Vibrational levels v = 0 to 5 of ⁸⁵Rb³¹P

The ³Σ⁻ state of ⁸⁵Rb³¹P, not rotating and with electron spin ignored, is modelled in cm⁻¹ on the whole line by

H = −0.7134 d²/dx² + V, V = 11160y² − 500y³ + 400y⁴ − 200y⁵, y = 1 − e⁻ˣ < 1.

Here x = 0.98(r − 3.205) for a bond length r in Å, and the reduced mass 22.695 u gives the kinetic coefficient K = 0.7134. V was fitted to CCSD(T)/def2-TZVPP energies from 2.90 to 3.75 Å (rms error 0.5 cm⁻¹ about its unrounded minimum) and made to keep a single well outside that range; the rounded numbers define H.

Enclose the eigenvalues E₀ < … < E₅. Could a single Morse curve have these 6 levels? All claims are about this model, not about experiment.

Bounds, including derived ones and any figure marked "at least", are rounded outwards (lower ones down, upper ones up). Unless stated otherwise, widths and differences come from the printed numbers.

A lower bound on E₅ from a trial function needs one on E₆ first. The Morse curve M = 10860y² lies under V, since V − M ≈ 300y² − 500y³ + 400y⁴ − 200y⁵ is never negative for y ≤ 1 (Sturm's theorem). Its levels, 176.04(v + ½) − 0.7134(v + ½)², are lower bounds by the min–max principle: E₀ ≥ 87.8, E₁ ≥ 262.4, E₂ ≥ 435.6, E₃ ≥ 607.4, E₄ ≥ 777.7, E₅ ≥ 946.6 and E₆ ≥ 1114.1.

As trial functions take φ_v = exp(−(124.55 − v)x − 125.2e⁻ˣ) L_v^(249.1 − 2v)(250.4e⁻ˣ), with L a Laguerre polynomial. They are the eigenfunctions of a Morse curve close to 11183(y − 0.0012)², and their mean energies ε and variances σ² are rational. Kato's inequalities, ε − σ²/(β − ε) ≤ E_v ≤ ε + σ²/(ε − α) for E_(v−1) ≤ α < ε < β ≤ E_(v+1), pass each level's best bound so far to its neighbour. Going down, the first step is 959.5473 − 8.888/(1114.1 − 959.5473) for E₅. Going up from E₀ ≤ 89.070, the first step is 266.0630 + 3.764/176.993 for E₁.

v | ε | σ² | lower | upper
0 | 89.0690 | 1.805 | 89.058 | 89.070
1 | 266.0630 | 3.764 | 266.041 | 266.085
2 | 441.6091 | 3.569 | 441.588 | 441.630
3 | 615.7060 | 3.138 | 615.687 | 615.725
4 | 788.3525 | 4.320 | 788.327 | 788.378
5 | 959.5473 | 8.888 | 959.489 | 959.600

Lehmann's method uses all functions at once: if (H − λ)(H − 1114.1) is negative on a j-dimensional space, at least j levels lie between λ and 1114.1, and as at most 6 lie below that, E_(6−j) > λ. Take exp(−(119.55 + k)x − 125.2e⁻ˣ) for k = 0, …, N − 1, which span φ₀ to φ₅ at N = 6. With Ritz values from above, the widths, in parts per million of the fundamental (177.0 cm⁻¹), are as follows. The first row is the table above, and the others are taken before rounding. Only the first row's time includes optimizing the exponents.

functions | E₀ | E₁ | E₂ | E₃ | E₄ | E₅ | time
one each | 68 | 250 | 240 | 210 | 290 | 630 | 500 ms
N = 6 | 0.0016 | 0.11 | 2.5 | 22 | 62 | 280 | 6 ms
N = 10 | <0.001 | <0.001 | <0.001 | <0.001 | 0.0026 | 0.10 | 10 ms
N = 14 | <0.001 | <0.001 | <0.001 | <0.001 | <0.001 | <0.001 | 10 ms

Combining the same 6 functions divides the width by 43000 for E₀, and by 2.3 for E₅. For v = 2 and 3, ε is provably below E_v (by up to 0.0027), so the mean alone would have been a false upper bound. The best of these enclosures for ⁸⁵Rb³¹P, rounded outwards, are:

v | E_v | E_v − 2E_(v−1) + E_(v−2)
0 | [89.05931, 89.05932] | –
1 | [266.06222, 266.06223] | –
2 | [441.61183, 441.61184] | [−1.45332, −1.45328]
3 | [615.70688, 615.70689] | [−1.45458, −1.45454]
4 | [788.34618, 788.34619] | [−1.45577, −1.45573]
5 | [959.52855, 959.52856] | [−1.45695, −1.45691]

A Morse spectrum has equal second differences, so these levels are not one. Extrapolating it from the lowest three gives 10E₂ − 15E₁ + 6E₀ for v = 5. That lies in [959.54071, 959.54102], and is too high by at least 0.012 cm⁻¹.

Gaps and ratios use the printed bounds unless stated. Intermediate decimals and uncertified values are each rounded from full precision.